A sum of squares for a compass model in a field on an open chain of eight sites

Each site has a spin ½ with Pauli matrices X, Y, Z, and a string is a product of these. Enclose the lowest eigenvalue E₀ of
  (a) H = 2X₁X₂ + 2Y₂Y₃ + 2Z₃Z₄ + 2X₄X₅ + 2Z₅Z₆ + 2Y₆Y₇ + 2X₇X₈ − Z₁ − Z₂ − Z₃ − Z₄ − Z₅ − Z₆ − Z₇ − Z₈
  (b) H = −Z₁Z₂ + 3X₂X₃ + 3Z₃Z₄ − 2X₄X₅ + 3Z₅Z₆ + 3X₆X₇ − Z₇Z₈ − 2X₁ − X₂ − X₃ − X₄ − X₅ − X₆ − X₇ − 2X₈

Bounds are rounded outwards (lower ones down, upper ones up). Unless stated otherwise, percentages come from the rounded numbers as printed.

(a) Giving each term its own lowest eigenvalue, E₀ ≥ −22. The aim is to write the energy as a constant plus squares A†A, whose means cannot be negative. H is unchanged by the site permutation (1 8)(2 7)(3 6)(4 5). Average the ground state over the group that this generates, and write ≃ between operators that then have equal means. Then H ≃ 4X₁X₂ + 4Y₂Y₃ + 4Z₃Z₄ + 2X₄X₅ − 2Z₁ − 2Z₂ − 2Z₃ − 2Z₄. In A†A, two strings with real coefficients leave a cross term only if they commute, and a relative factor i reverses that. Take
  A₁ = 2 + 4Y₆Y₇ − 2iY₆X₇ − iX₄Y₅Z₆ − 2iY₆Z₇X₈
    A₁†A₁ = 29 + 16Y₆Y₇ − 16Z₇ + 8X₄Y₅X₆Y₇ + 16X₇X₈ ≃ 29 + 16Y₂Y₃ − 16Z₂ + 8Y₂X₃Y₄X₅ + 16X₁X₂
  A₂ = 2 + Y₂Y₃ + 2Z₃Z₄ − Z₃ + iZ₃Y₄X₅
    A₂†A₂ = 11 + 4Y₂Y₃ + 8Z₃Z₄ − 4Z₃ − 2Y₂X₃Y₄X₅ − 4Z₄ + 4X₄X₅
  A₃ = 3 + 2X₇X₈ − 2Z₈
    A₃² = 17 + 12X₇X₈ − 12Z₈ ≃ 17 + 12X₁X₂ − 12Z₁
Let W = 3A₁†A₁ + 12A₂†A₂ + 4A₃², and compare it with the energy term by term:
operator | coefficient in W | in 24H
X₁X₂ | 3·16 + 4·12 = 96 | 96
Y₂Y₃ | 3·16 + 12·4 = 96 | 96
Z₃Z₄ | 12·8 = 96 | 96
X₄X₅ | 12·4 = 48 | 48
Z₁ | 4·(−12) = −48 | −48
Z₂ | 3·(−16) = −48 | −48
Z₃ | 12·(−4) = −48 | −48
Z₄ | 12·(−4) = −48 | −48
Y₂X₃Y₄X₅ | 3·8 + 12·(−2) = 0 | 0
1 | 3·29 + 12·11 + 4·17 = 287 | 0
So 24H ≃ W − 287. As ⟨W⟩ ≥ 0, E₀ ≥ −287/24 ≥ −11.9584.

For an upper bound, take these blocks side by side (unnormalized, with Z = 1 on ↑):
  5|↑↑↑⟩ + |↑↓↓⟩ − 2|↓↓↑⟩ on sites 1, 2 and 3, with ⟨Z₁⟩ = 11/15, ⟨Z₂⟩ = 2/3, ⟨Z₃⟩ = 14/15, ⟨X₁X₂⟩ = −2/3, ⟨Y₂Y₃⟩ = −1/3
  |↑↑⟩ − 2|↓↓⟩ on sites 4 and 5, with ⟨Z₄⟩ = ⟨Z₅⟩ = −3/5, ⟨X₄X₅⟩ = −4/5
  3|↑↑↑⟩ − |↑↓↓⟩ + |↓↓↑⟩ on sites 6, 7 and 8, with ⟨Z₆⟩ = ⟨Z₈⟩ = 9/11, ⟨Z₇⟩ = 7/11, ⟨Y₆Y₇⟩ = ⟨X₇X₈⟩ = −6/11
A term's mean is the product of its parts' means in the blocks. This gives ⟨H⟩ = 2·(−2/3) + 2·(−1/3) + 2·(14/15)·(−3/5) + 2·(−4/5) + 2·(−3/5)·(9/11) + 2·(−6/11) + 2·(−6/11) − 11/15 − 2/3 − 14/15 + 3/5 + 3/5 − 9/11 − 7/11 − 9/11 = −9314/825 ≤ −11.2896.

Hence −11.9584 ≤ E₀ ≤ −11.2896, a gap of 5.9% of the trial energy's depth below the spectrum's mean (at 0). Numerically (uncertified) E₀ ≈ −11.5309, so the lower bound has 64% of the slack. Of the unrounded lower bound's slack in the ground state, in shares rounded to add up, the squares in turn hold 13%, 69%, 18%.

(b) Term by term, E₀ ≥ −26. Average as before. Then H ≃ −2Z₁Z₂ + 6X₂X₃ + 6Z₃Z₄ − 2X₄X₅ − 4X₁ − 2X₂ − 2X₃ − 2X₄. Take
  A₁ = 10 − 2X₄X₅ + 6Z₅Z₆ + 4X₆X₇ − 3X₅
    A₁² = 165 − 40X₄X₅ + 120Z₅Z₆ + 80X₆X₇ − 60X₅ − 16X₄X₅X₆X₇ + 12X₄ − 24X₅X₆X₇ ≃ 165 − 40X₄X₅ + 120Z₃Z₄ + 80X₂X₃ − 48X₄ − 16X₂X₃X₄X₅ − 24X₂X₃X₄
  A₂ = 2X₄X₅ + 6X₆X₇ + 3X₅ + 2iX₆Y₇Z₈
    A₂†A₂ = 53 + 24X₄X₅X₆X₇ + 12X₄ + 36X₅X₆X₇ − 24Z₇Z₈ ≃ 53 + 24X₂X₃X₄X₅ + 12X₄ + 36X₂X₃X₄ − 24Z₁Z₂
  A₃ = 3 − Z₇Z₈ − 3X₈
    A₃² = 19 − 6Z₇Z₈ − 18X₈ ≃ 19 − 6Z₁Z₂ − 18X₁
  A₄ = 1 + X₂X₃ − X₂ − X₃
    A₄² = 4 + 4X₂X₃ − 4X₂ − 4X₃
Let W = 3A₁² + 2A₂†A₂ + 12A₃² + 30A₄²:
operator | in W | in 60H
Z₁Z₂ | 2·(−24) + 12·(−6) = −120 | −120
X₂X₃ | 3·80 + 30·4 = 360 | 360
Z₃Z₄ | 3·120 = 360 | 360
X₄X₅ | 3·(−40) = −120 | −120
X₁ | 12·(−18) = −216 | −240
X₂ | 30·(−4) = −120 | −120
X₃ | 30·(−4) = −120 | −120
X₄ | 3·(−48) + 2·12 = −120 | −120
X₂X₃X₄X₅ | 3·(−16) + 2·24 = 0 | 0
X₂X₃X₄ | 3·(−24) + 2·36 = 0 | 0
1 | 3·165 + 2·53 + 12·19 + 30·4 = 949 | 0
So 60H ≃ W − 949 − 24X₁. As ⟨W⟩ ≥ 0 and no string's mean exceeds 1 in size, E₀ ≥ (−949 − 24)/60 = −973/60 ≥ −16.2167.

For an upper bound, take these blocks side by side:
  |↑⟩ + |↓⟩ on site 1, with ⟨X₁⟩ = 1, ⟨Z₁⟩ = 0
  |↑↑↑⟩ + 2|↑↑↓⟩ − 2|↑↓↑⟩ − |↑↓↓⟩ + |↓↑↑⟩ + 2|↓↑↓⟩ − 2|↓↓↑⟩ − |↓↓↓⟩ on sites 2, 3 and 4, with ⟨X₂⟩ = 1, ⟨Z₂⟩ = 0, ⟨X₃⟩ = ⟨X₂X₃⟩ = −4/5, ⟨X₄⟩ = 4/5, ⟨Z₃Z₄⟩ = −3/5
  |↑↑↑⟩ + |↑↑↓⟩ − 2|↑↓↑⟩ − 2|↑↓↓⟩ + 2|↓↑↑⟩ + 2|↓↑↓⟩ − |↓↓↑⟩ − |↓↓↓⟩ on sites 5, 6 and 7, with ⟨X₅⟩ = 4/5, ⟨X₆⟩ = ⟨X₆X₇⟩ = −4/5, ⟨X₇⟩ = 1, ⟨Z₇⟩ = 0, ⟨Z₅Z₆⟩ = −3/5
  |↑⟩ + |↓⟩ on site 8, with ⟨X₈⟩ = 1, ⟨Z₈⟩ = 0
This gives ⟨H⟩ = 3·(−4/5) + 3·(−3/5) − 2·(4/5)·(4/5) + 3·(−3/5) + 3·(−4/5) − 2 − 1 + 4/5 − 4/5 − 4/5 + 4/5 − 1 − 2 = −15.68.

Hence −16.2167 ≤ E₀ ≤ −15.68, a gap of 3.4% of the trial energy's depth below the spectrum's mean (at 0). Numerically E₀ ≈ −15.9253, so the lower bound has 54% of the slack. The squares hold 22%, 41%, 14%, 20%, and the leftover terms 3%.